Random pinning in a harmonic diamond chain: the zero-point energy

Atoms of mass 1 on the infinite diamond chain (each hub A is linked to the next through two B sites, which share a rung) have one displacement x each. An A site (1/3 of all) has 4 side bonds, and a B site has 2 side bonds and 1 rung bond. A bond costs ½K(x_i − x_j)², with K = 2 (side) and 1 (rung), and each A site has a tether 4x². Independently, with probability 1/3, each tether has its stiffness multiplied by 16.
Bound the quantum ground-state energy per atom, e, with ħ = 1.

Bounds and ranges, including those in percent, are rounded outwards (lower ends down, upper ends up). Gaps and other percentages come from the printed bounds.

Let ξ = 1 or 16 be the factor on a tether's stiffness, so that ξ_k = ⟨ξᵏ⟩ = 6, 86, 1366, 21846. With D the force-constant matrix in mass-weighted coordinates, e = ½ tr √D per atom. This is 1.376311 to 1.376312 if every ξ = 1, and 2.680994 to 2.680995 if every ξ = 16. It is jointly concave in the ξ's and, as a trace norm, jointly convex in their square roots. By Jensen's inequality, the uniform crystal with ξ = 6 gives e ≤ 1.980, and that with ξ = 4 = ⟨√ξ⟩² gives e ≥ 1.782. Raising one ξ lowers D^(−1/2), and with it the slope of e in any other, so e is also concave in the probability. Two pure domains thus give e ≥ 2/3 × 1.376311 + 1/3 × 2.680994 ≥ 1.811.

At most μ₀ = 1 mode per atom can have ω > 0. The moments μ_k = tr Dᵏ per atom are sums over closed walks on the atoms. Staying has the weight (8 + 8ξ)/m on A and 5/m on B, and stepping along a bond −K/m. Using one tether j times brings a factor ξ_j:
μ₁ = 6 + (8/3)ξ₁ = 22
μ₂ = 148/3 + (128/3)ξ₁ + (64/3)ξ₂ = 2140
μ₃ = 456 + 640ξ₁ + 512ξ₂ + (512/3)ξ₃ = 844376/3
μ₄ = 4528 + (26624/3)ξ₁ + (28672/3)ξ₂ + (16384/3)ξ₃ + (4096/3)ξ₄ = 38166960

Now 2e sums ω over the modes, and μ_k sums ω²ᵏ. By Hölder's inequality, e ≤ ½√(μ₀μ₁) ≤ 2.3453 and e ≥ ½√(μ₁³/μ₂) ≥ 1.1153. Polynomials that are nonnegative for ω ≥ 0 and have no odd power beyond ω, summed over the modes, do better:
(ω − 3)²(ω − 12)²(ω² + 30ω + 261) = ω⁶ − 342ω⁴ + 46413ω² − 243000ω + 338256 ≥ 0, so 486000e ≤ 338256μ₀ + 46413μ₁ − 342μ₂ + μ₃, or e ≤ 1.8703.
ω(ω − 4)²(ω − 12)²(19ω³ + 608ω² + 6544ω + 24576) = 19ω⁸ − 6224ω⁶ + 626944ω⁴ − 22671360ω² + 56623104ω ≥ 0, so 113246208e ≥ 22671360μ₁ − 626944μ₂ + 6224μ₃ − 19μ₄, or e ≥ 1.6224.

Such polynomials with n double roots need the moments up to μ_2n, and the best roots are Gauss nodes. The moments are exact, from an expansion in the fluctuations of ξ with the listed number of terms.
n | μ_2n/μ_(2n−1) | terms | e ≥ | e ≤ | gap/upper bound | seconds from n − 1 to n
2 | 136 | 22 | 1.669 | 1.863 | 10% | 0.001
3 | 136 | 40 | 1.7973 | 1.8152 | 0.99% | 0.001
4 | 136 | 66 | 1.7993 | 1.8125 | 0.73% | 0.002
5 | 136 | 108 | 1.8080 | 1.8118 | 0.21% | 0.002
6 | 136 | 166 | 1.81098 | 1.81159 | 0.034% | 0.002
8 | 136 | 362 | 1.811445 | 1.811521 | 0.0042% | 0.003
10 | 136 | 759 | 1.811508 | 1.811518 | 0.00055% | 0.004
In all, 1.811508 ≤ e ≤ 1.811518.

The random mixture lies 0.016% to 0.018% above two pure domains. At other probabilities, with n = 15:
probability | μ₁ | μ₂ | e ≥ | e ≤ | excess over domains
0.1 | 38/3 | 2164/3 | 1.506906 | 1.506907 | 0.008% to 0.009%
0.25 | 56/3 | 4900/3 | 1.702745 | 1.702746 | 0.015% to 0.016%
0.5 | 86/3 | 9460/3 | 2.029002 | 2.029003 | 0.017% to 0.018%
0.75 | 116/3 | 14020/3 | 2.355084 | 2.355085 | 0.011% to 0.012%
0.9 | 134/3 | 16756/3 | 2.550651 | 2.550652 | 0.004% to 0.005%